Power iteration with two-sided bounds for atoms coupled to cavities on an open chain of four sites

The bonds ⟨ij⟩ are 1–2, 2–3, 3–4. N bosonic excitations hop by −Σ t(bᵢ†bⱼ + bⱼ†bᵢ). On sites 1 and 4 a two-level atom holds at most one, at energy δ, and elsewhere a cavity holds any number, at energy 0. Enclose the lowest eigenvalue E₀ for
  (a) N = 4; t = 2; δ = 1
  (b) N = 4; t = 1; δ = 2

Bounds are rounded outwards (lower ones down, upper ones up). Percentages come from the rounded numbers as printed.

(a) Use the symmetric wavefunction ψ of the N positions, labelled by the sites' occupations. A hop from a site with n bosons then carries a factor n. No off-diagonal element is positive, so by Perron–Frobenius some ground state is nonnegative and has every symmetry. Up to the site permutation (1 4)(2 3), the amplitudes (with their weights) are ψ₁ on 1300 (8), ψ₂ on 1210 (24), ψ₃ on 1201 (24), ψ₄ on 1120 (24), ψ₅ on 1111 (24), ψ₆ on 1030 (8), ψ₇ on 0400 (2), ψ₈ on 0310 (8), ψ₉ on 0220 (6). The weight w counts the configurations that share an amplitude, times N!/Π nᵢ!. H is symmetric for the squared norm Σ wψ², and ⟨H⟩ = Σ wψ(Hψ)/Σ wψ². On the amplitudes, H acts as
  (Hψ)₁ = ψ₁ − 6ψ₂ − 2ψ₇
  (Hψ)₂ = −2ψ₁ + ψ₂ − 2ψ₃ − 4ψ₄ − 2ψ₈
  (Hψ)₃ = −2ψ₂ + 2ψ₃ − 4ψ₅ − 2ψ₆
  (Hψ)₄ = −4ψ₂ + ψ₄ − 4ψ₅ − 2ψ₆ − 2ψ₉
  (Hψ)₅ = −4ψ₃ − 4ψ₄ + 2ψ₅
  (Hψ)₆ = −6ψ₃ − 6ψ₄ + ψ₆ − 2ψ₈
  (Hψ)₇ = −8ψ₁ − 8ψ₈
  (Hψ)₈ = −6ψ₂ − 2ψ₆ − 2ψ₇ − 6ψ₉
  (Hψ)₉ = −8ψ₄ − 8ψ₈

For any positive ψ, E₀ lies between the least and the greatest ratio Hψ/ψ (Collatz–Wielandt), taken entry by entry. A well-chosen constant minus H amplifies the ground state, at least for the first few steps. Apply −H repeatedly, removing common factors. Each row gives valid bounds, rounded outwards, with the first entry that sets each, and the best are kept:
ψ | Hψ | least ratio | greatest ratio
(1, 1, 1, 1, 1, 1, 1, 1, 1) | (−7, −9, −6, −11, −6, −13, −16, −16, −16) | −16.0000 (ψ₇) | −6.0000 (ψ₃)
(7, 9, 6, 11, 6, 13, 16, 16, 16) | (−79, −93, −56, −107, −56, −121, −184, −208, −216) | −13.5000 (ψ₉) | −9.3076 (ψ₆)
(79, 93, 56, 107, 56, 121, 184, 208, 216) | (−847, −1021, −540, −1163, −540, −1273, −2296, −2464, −2520) | −12.4783 (ψ₇) | −9.6428 (ψ₃)
The last ψ has ⟨H⟩ = −16695488/1493696 ≤ −11.1772.

Hence −12.4783 ≤ E₀ ≤ −11.1772, a gap of 12% of the trial energy's depth below the best unsymmetrized configuration (at 0). Numerically (uncertified) E₀ ≈ −11.2621, so the lower bound has 93% of the slack.

(b) Now
  (Hψ)₁ = 2ψ₁ − 3ψ₂ − ψ₇
  (Hψ)₂ = −ψ₁ + 2ψ₂ − ψ₃ − 2ψ₄ − ψ₈
  (Hψ)₃ = −ψ₂ + 4ψ₃ − 2ψ₅ − ψ₆
  (Hψ)₄ = −2ψ₂ + 2ψ₄ − 2ψ₅ − ψ₆ − ψ₉
  (Hψ)₅ = −2ψ₃ − 2ψ₄ + 4ψ₅
  (Hψ)₆ = −3ψ₃ − 3ψ₄ + 2ψ₆ − ψ₈
  (Hψ)₇ = −4ψ₁ − 4ψ₈
  (Hψ)₈ = −3ψ₂ − ψ₆ − ψ₇ − 3ψ₉
  (Hψ)₉ = −4ψ₄ − 4ψ₈

Apply 2 − H repeatedly:
ψ | Hψ | least ratio | greatest ratio
(1, 1, 1, 1, 1, 1, 1, 1, 1) | (−2, −3, 0, −4, 0, −5, −8, −8, −8) | −8.0000 (ψ₇) | 0.0000 (ψ₃)
(4, 5, 2, 6, 2, 7, 10, 10, 10) | (−17, −18, −8, −19, −8, −20, −56, −62, −64) | −6.4000 (ψ₉) | −2.8571 (ψ₆)
(25, 28, 12, 31, 12, 34, 76, 82, 84) | (−110, −125, −38, −136, −38, −143, −428, −446, −452) | −5.6316 (ψ₇) | −3.1666 (ψ₃)
(160, 181, 62, 198, 62, 211, 580, 610, 620) | (−803, −866, −268, −921, −272, −968, −3080, −3194, −3232) | −5.3104 (ψ₇) | −4.3225 (ψ₃)
The last ψ has ⟨H⟩ = −42786400/8428640 ≤ −5.0763.

Hence −5.3104 ≤ E₀ ≤ −5.0763, a gap of 4.6% of the trial energy's depth below the best unsymmetrized configuration (at 0). Numerically E₀ ≈ −5.0931, so the lower bound has 93% of the slack.